Blume–Capel model on the compressed body-centred tetragonal lattice, with J₁, J₂, J₄, h and D

The infinite compressed body-centred tetragonal lattice consists of the integer points (x, y, z) with all three coordinates even or all odd, with metric R² = 2x² + 2y² + z². Each site has a spin S = 0 or ±1, and H = Σ J SᵢSⱼ + Σ D Sᵢ² − Σ h Sᵢ, counting each pair once, with couplings labelled by symmetry class.

class | R² | example | pairs per site
1 | 4 | (0,0,0) to (0,0,2) | 1
2 | 5 | (0,0,0) to (1,1,1) | 4
4 | 12 | (0,0,0) to (2,0,2) | 4

Bound the ground-state energy per site, E₀, for (J₁, J₂, J₄, h, D) = (3, −3, 1, 2, 9), (3, 1, 1, 1, 2), (4, 1, −1, 11, 3) and (−8, 7, 4, 76, 21).

With spatial averages M = ⟨S⟩, Q = ⟨S²⟩ and C = ⟨SᵢSⱼ⟩, the energy per site is E = J₁C₁ + 4J₂C₂ + 4J₄C₄ − hM + DQ. An inequality that holds in every state of a small cluster can be averaged over all the cluster's symmetry images. That makes it a linear constraint on these moments in any configuration, periodic or not. Below, a, b, c, … are the values on a cluster's sites, in order, and brackets give the classes of their pairs. Each step adds a constraint that the last optimum violates, and minimizes E again. The steps were picked from a wider search, with the final certificate known.

For (3, −3, 1, 2, 9), E = −2M + 9Q + 3C₁ − 12C₂ + 4C₄. Term by term, E ≥ −21 at the moments (M, Q, C₁, C₂, C₄) = (1, 0, −1, 1, −1).
On the site a (0,0,0), the integer N = a has ⟨N⟩ = M and ⟨N²⟩ = Q, so N(N−1) ≥ 0 gives L₁ = −M + Q ≥ 0. It was −1 at the last optimum; now linear programming gives E ≥ −19 at (0, 0, −1, 1, −1).
On the triangle a (0,0,0), b (1,1,1), c (2,0,2) [ab, bc in class 2; ac in 4], (a−b+c)(a−b+c−1) ≥ 0 gives L₂ = −M + 3Q − 4C₂ + 2C₄ ≥ 0. It was −6; now E ≥ −6 at (−1, 0, −1, 3/4, 1).
On (0,0,0), (1,1,1), (0,0,2) [ac in 1; ab, bc in 2], (a−b+c)(a−b+c−1) ≥ 0 gives L₃ = −M + 3Q + 2C₁ − 4C₂ ≥ 0. It was −4; now E ≥ −2 at (−1, 0, −1, −1/4, −1).
On the sites of L₂, (a−b+c)(a−b+c+1) ≥ 0 gives L₄ = M + 3Q − 4C₂ + 2C₄ ≥ 0. It was −2; now E ≥ −1 at (0, 0, −1, −1/2, −1).
On the sites of L₂, a² + c² − ab + 2ac − bc ≥ 0 in all 3³ states, so L₅ = Q − C₂ + C₄ ≥ 0. It was −1/2; now E ≥ −1/2 at (0, 1, −1/2, 1/2, −1/2).
On the sites of L₂, −ab + ac − bc ≥ −1 in all 3³ states, so L₆ = 1 − 2C₂ + C₄ ≥ 0. It was −1/2; now E ≥ −1/3 at (0, 2/3, −1/3, 1/3, −1/3).
The certificate is E + 1/3 = (2/3)L₂ + (3/2)L₃ + (1/6)L₄ + 2L₅ + (1/3)L₆, in which no term is negative. From above, a search of periodic cells suggests S = −1 where z ≡ 0, 1 mod 6; S = +1 for 3, 4; otherwise S = 0 (6-site cell). Per cell SᵢSⱼ sums to −2 over 6, 8 over 24 and −8 over 24 pairs, which matches the optimum, so E₀ = −1/3.
Relative to the ordering energy (a uniformly random configuration’s energy minus this one’s), 6 + 1/3 = 19/3, the gap went 326%, 295%, 89%, 26%, 11%, 2.6%, 0, and dropping one constraint reopens it to 11% (L₂), 74% (L₃), 5.3% (L₄), 11% (L₅) or 2.6% (L₆). For general couplings the multipliers are (3h + D − 5J₁ − 4J₂ − 8J₄)/6 on L₂, J₁/2 on L₃, (D − 2J₁ − 4J₂ − 8J₄ − 3h)/6 on L₄, 2J₁ + 4J₂ + 8J₄ on L₅ and (J₁ − 4J₂ + 4J₄ − 2D)/3 on L₆. Varying J₄ alone, the proof holds for 3/4 ≤ J₄ ≤ 9/8.

For (3, 1, 1, 1, 2), E = −M + 2Q + 3C₁ + 4C₂ + 4C₄. With L₁ to L₆, E ≥ −11 at (0, 0, −1, −1, −1).
On (0,0,0), (0,0,2) [in class 1], (a+b)(a+b−1) ≥ 0 gives L₇ = −M + Q + C₁ ≥ 0. It was −1; now E ≥ −10 at (−1, 0, −1, −1, −1).
On (0,0,0), (2,0,2) [in class 4], (a+b)(a+b+1) ≥ 0 gives L₈ = M + Q + C₄ ≥ 0. It was −2; now E ≥ −9 at (0, 1, −1, −1, −1).
On the sites of L₂, (3a+b+3c)(3a+b+3c−1) ≥ 0 gives L₉ = −7M + 19Q + 12C₂ + 18C₄ ≥ 0. It was −11; now E ≥ −34/5 at (−11/25, 1, −1, −1, −14/25).
On the sites of L₈, a + b + ab ≥ −1 in all 3² states, so L₁₀ = 1 + 2M + C₄ ≥ 0. It was −11/25; now E ≥ −288/43 at (−11/43, 1, −1, −1, −21/43).
On the sites of L₃, (3a+b+3c)(3a+b+3c−1) ≥ 0 gives L₁₁ = −7M + 19Q + 18C₁ + 12C₂ ≥ 0. It was −396/43; now E ≥ −16/3 at (0, 1, −1, −1/12, −1).
On the sites of L₂, a² + c² + ab + 2ac + bc ≥ 0 in all 3³ states, so L₁₂ = Q + C₂ + C₄ ≥ 0. It was −1/12; now E ≥ −5 at (0, 1, −1, −1/12, −11/12).
The certificate is E + 5 = L₇ + 4L₁₂ + 3(1 − Q) + 2(1 + C₁). Take S = −1 where z ≡ 0, 1 mod 4; otherwise S = +1 (4-site cell). Per cell SᵢSⱼ sums to −4 over 4, 0 over 16 and −16 over 16 pairs, and the moments are (0, 1, −1, 0, −1), so E₀ = −5.
Relative to the ordering energy, 4/3 + 5 = 19/3, the gap went 95%, 79%, 63%, 28%, 27%, 5.3%, 0, and dropping one constraint reopens it to 2.3% (L₇) or 5.3% (L₁₂). The simpler choice of S = −1 where z ≡ 0 mod 3; S = +1 for 2; otherwise S = 0 (3-site cell) has moments (0, 2/3, −1/3, −1/3, −1/3), so the certificate's nonzero terms are L₇ = 1/3, 1 − Q = 1/3 and 1 + C₁ = 2/3, and it lies 1/3 + 3·(1/3) + 2·(2/3) = 8/3 above the lower bound.

For (4, 1, −1, 11, 3), E = −11M + 3Q + 4C₁ + 4C₂ − 4C₄. With L₁ to L₁₂, E ≥ −16 at (1, 1, 0, −1, 1).
On (0,0,0), (1,1,1) [in class 2], (a+b−1)(a+b−2) ≥ 0 gives L₁₃ = 1 − 3M + Q + C₂ ≥ 0. It was −2; now E ≥ −496/47 at (23/47, 1, −24/47, −25/47, 1).
On the sites of L₁₃, (a+b)(a+b−1) ≥ 0 gives L₁₄ = −M + Q + C₂ ≥ 0. It was −1/47; now E ≥ −21/2 at (1/2, 1, −1/2, −1/2, 1).
On the sites of L₁₃, −a − b + ab ≥ −1 in all 3² states, so L₁₅ = 1 − 2M + C₂ ≥ 0. It was −1/2; now E ≥ −304/35 at (11/35, 1, −24/35, −13/35, 1).
On a (0,0,0), b (2,0,0), c (1,−1,1), d (1,1,1), e (0,0,2) [ae in 1; ac, ad, bc, bd, ce, de in 2; ab, cd in a further class 3, with R² = 8; be in 4], N = a−b+c+d+2e has ⟨N⟩ = 4M and ⟨N²⟩ = 8Q + 4C₁ + 8C₂ − 4C₄, so (N−1)(N−2) ≥ 0 gives L₁₆ = 1 − 6M + 4Q + 2C₁ + 4C₂ − 2C₄ ≥ 0. It was −61/35; now E ≥ −89/11 at (8/11, 1, −5/22, 5/11, 1).
On the sites of L₇, −a − b + ab ≥ −1 in all 3² states, so L₁₇ = 1 − 2M + C₁ ≥ 0. It was −15/22; now E ≥ −13/2 at (1/2, 1, 0, 0, 1).
The certificate is E + 13/2 = (2/3)L₁₅ + (5/6)L₁₆ + (7/3)L₁₇ + (1/3)(1 − Q) + (7/3)(1 − C₄). Take S = −1 where x + y + z ≡ 0 mod 4; otherwise S = +1 (4-site cell). Per cell SᵢSⱼ sums to 0 over 4, 0 over 16 and 16 over 16 pairs, which matches the optimum, so E₀ = −13/2.
Relative to the ordering energy, 2 + 13/2 = 17/2, the gap went 112%, 48%, 47%, 26%, 19%, 0, and dropping one constraint reopens it to 2.4% (L₁₅), 22% (L₁₆) or 19% (L₁₇). As C₂ = −(1/3)L₁₅ + (1/3)L₁₆ − (2/3)L₁₇ + (4/3)(1 − Q) − (2/3)(1 − C₄), any configuration within ε of E₀ has −(1/2)ε ≤ C₂ ≤ 4ε.

For (−8, 7, 4, 76, 21), E = −76M + 21Q − 8C₁ + 28C₂ + 16C₄. With L₁ to L₁₇, E ≥ −628/15 at (8/15, 8/15, 1, 1/15, −2/5).
On the sites of L₈, (a+b−1)(a+b−2) ≥ 0 gives L₁₈ = 1 − 3M + Q + C₄ ≥ 0. It was −7/15; now E ≥ −2623/70 at (29/70, 41/70, 1, −6/35, −12/35).
On the sites of L₇, (a−b)(a−b−1) ≥ 0 gives L₁₉ = Q − C₁ ≥ 0. It was −29/70; now E ≥ −2525/71 at (29/71, 1, 1, −13/71, −55/71).
On the sites of L₈, −a − b + ab ≥ −1 in all 3² states, so L₂₀ = 1 − 2M + C₄ ≥ 0. It was −42/71; now E ≥ −63/2 at (1/2, 1/2, 1/2, 0, 0).
On the sites of L₂, (a+b+c−1)(a+b+c−2) ≥ 0 gives L₂₁ = 2 − 9M + 3Q + 4C₂ + 2C₄ ≥ 0. It was −1; now E ≥ −82/3 at (2/3, 2/3, 2/3, 1/3, 1/3).
On a (1,−1,−1), b (0,0,0), c (2,0,0), d (1,1,1), e (0,0,2), add these lines, whose means follow the arrows:
  −b − 4e − 5(a + c + d) → −20M
  2e² + a² + b² + c² + d² → 6Q
  −2be → −2C₁
  2(ab + ac + cd + de) → 8C₂
  2(ad + ce) → 4C₄
Over 3⁵ states the least sum is −6, so L₂₂ = 3 − 10M + 3Q − C₁ + 4C₂ + 2C₄ ≥ 0. It was −1/3; now E ≥ −101/4 at (3/4, 3/4, 3/4, 1/2, 1/2).
The certificate is E + 101/4 = (1/2)L₁ + 3L₁₅ + (7/4)L₁₉ + (7/2)L₂₀ + (25/4)L₂₂. Take S = 0 at (0,0,0); otherwise S = +1, with periods (0,0,2), (2,2,0), (2,−2,0) (4-site cell). Per cell SᵢSⱼ sums to 3 over 4, 8 over 16 and 8 over 16 pairs, which matches the optimum, so E₀ = −101/4.
Relative to the ordering energy, 14 + 101/4 = 157/4, the gap went 42%, 31%, 26%, 16%, 5.3%, 0, and dropping one constraint reopens it to 1.1% (L₁₅), 0.89% (L₁₉), 1.9% (L₂₀) or 5.3% (L₂₂). Dropping just L₁ costs nothing. For general couplings the multipliers are (J₁ − 8J₂ − 8J₄ + h + D)/2 on L₁, h − J₁ − 4J₂ − 8J₄ − D on L₁₅, (h − 5J₁ − 8J₂ − 8J₄ − D)/4 on L₁₉, (h − J₁ − 8J₂ − D)/2 on L₂₀ and (J₁ + 8J₂ + 8J₄ − h + D)/4 on L₂₂. Varying D alone, the proof holds for 20 ≤ D ≤ 24. Below 20 the structure is beaten by S = −1 at (0,0,0); otherwise S = +1, with periods (0,0,2), (2,2,0), (2,−2,0) (4-site cell), with moments (1/2, 1, 1, 0, 0).

The searches whose results were kept took 0.6 s.